The best order of 5 unequal ions in a linear harmonic trap

5 classical particles move on the x axis: 2 of kind A (charge q = 1, trap energy 0.5x²), 1 of kind B (charge q = 4, trap energy 0.5x²), 1 of kind C (charge q = 6, trap energy 0.5x²) and 1 of kind D (charge q = 9, trap energy 0.5x²). A pair at distance r adds qq′/r. Find the order in the ground state, and enclose its energy E₀.

Bounds, including the cost of other orders, are rounded outwards (lower ones down, upper ones up), and the closest rival's energy down and its slack up. Percentages come from the printed bounds.

Clusters first. Write each trap energy as kx²/2. The k total 5, so Lagrange's identity bounds the trap energy below by Σ_pairs kk′r²/10, and each pair can be minimized alone.
pair | number | energy | best r | minimum
AA | 1 | (1/10)r² + 1/r | 1.71 | 0.8772
AB | 2 | (1/10)r² + 4/r | 2.714 | 2.2104
AC | 2 | (1/10)r² + 6/r | 3.107 | 2.8965
AD | 2 | (1/10)r² + 9/r | 3.557 | 3.7954
BC | 1 | (1/10)r² + 24/r | 4.932 | 7.2986
BD | 1 | (1/10)r² + 36/r | 5.646 | 9.5639
CD | 1 | (1/10)r² + 54/r | 6.463 | 12.5323
So E₀ ≥ 48.07. The sum of a triple's three such pair energies has the minimum (certified as below) AAB 5.607 (×1), AAC 6.980 (×1), AAD 8.779 (×1), BAC 12.487 (×2), BAD 15.610 (×2), CAD 19.228 (×2), CBD 31.180 (×1). Each pair lies in 3 triples, and dividing the total by 3 gives E₀ ≥ 49.06. The 5 clusters of 4, divided by 3, give 50.88.

In a fixed order each pair energy is convex in x′ − x, so it lies above its tangent at trial positions, a constant force qq′/r². The particles then decouple. With G the net force on one from the others, minimizing kx²/2 − Gx gives E ≥ E_trial − Σ (kx − G)²/(2k) for that whole order. Take CBAAD at −4.14, −1.2, 0.25, 1.13, 3.96. For each later particle, a row gives the distance, the pair energy and the force on that particle.
C₁ | 2.94, 8.16327, 2.777 | 4.39, 1.36674, 0.311 | 5.27, 1.13852, 0.216 | 8.1, 6.66667, 0.823
B₂ | 1.45, 2.75862, 1.902 | 2.33, 1.71674, 0.737 | 5.16, 6.97674, 1.352
A₃ | 0.88, 1.13636, 1.291 | 3.71, 2.42588, 0.654
A₄ | 2.83, 3.18021, 1.124
particle | G | kx | slack
C₁ | −4.127 | −4.14 | 8.5×10⁻⁵
B₂ | −1.214 | −1.2 | 9.8×10⁻⁵
A₃ | 0.268 | 0.25 | 0.00016
A₄ | 1.12 | 1.13 | 5.0×10⁻⁵
D₅ | 3.953 | 3.96 | 2.5×10⁻⁵
The rows' pair energies sum to 17.3352 + 11.4521 + 3.56224 + 3.18021, and the trap adds 17.80030. The minimum for CBAAD is therefore in [53.3296, 53.3301].

trial for CBAAD | lower | upper | gap/E₀
equal spacing 2 from −4, matched to the equilibrium | 28 | 58 | 56%
equilibrium rounded to 0.1 | 53.15 | 53.35 | 0.38%
equilibrium rounded to 0.01 | 53.32961 | 53.33005 | 0.00083%
equilibrium rounded to 0.001 | 53.3299872 | 53.3299906 | 6.4×10⁻⁶%
Measured from the final upper bound, the cluster bounds leave 9.9%, 8.0% and 4.6%.

The closest rival, CAABD, taken at −3.6, −1.3, −0.4, 1, 4.4, has the unbalanced forces −0.098, 0.166, −0.211, −0.183, 0.226, so it can't go below its energy less its slack, 53.785 − 0.084 = 53.701. Certifying all 30 orders (up to reflection) at their equilibria, in interval arithmetic, took 0.04 s. The table has the lowest 14 and the highest two.
rank | order | spacings | E, at least
1 | CBAAD | 2.94, 1.45, 0.88, 2.83 | 53.3299898
2 | CAABD | 2.34, 0.86, 1.41, 3.48 | 53.770
3 | CABAD | 2.37, 1.37, 1.41, 2.88 | 54.155
4 | BCAAD | 2.71, 1.73, 0.89, 2.87 | 55.73
5 | BAACD | 1.90, 0.84, 1.61, 3.83 | 57.03
6 | BACAD | 1.94, 1.54, 1.65, 2.95 | 57.32
7 | BDAAC | 3.05, 2.00, 0.88, 2.41 | 59.15
8 | ACABD | 1.40, 1.82, 1.48, 3.47 | 59.98
9 | BAADC | 1.93, 0.85, 1.92, 3.63 | 60.05
10 | ACBAD | 1.36, 2.46, 1.37, 2.89 | 60.90
11 | BADAC | 2.00, 1.82, 1.89, 2.50 | 61.02
12 | ABACD | 1.21, 1.52, 1.67, 3.81 | 61.28
13 | ADABC | 1.60, 2.18, 1.55, 2.91 | 62.12
14 | ABCAD | 1.17, 2.35, 1.62, 2.95 | 62.12
29 | ABCDA | 1.13, 2.29, 3.20, 1.52 | 72.69
30 | ABDCA | 1.12, 2.63, 3.10, 1.29 | 74.34
The first equilibrium's energy is at most 53.3299899. So 53.3299898 ≤ E₀ ≤ 53.3299899, and the ground state is CBAAD. Any inequivalent order costs at least 0.44 more, about 0.83% of E₀.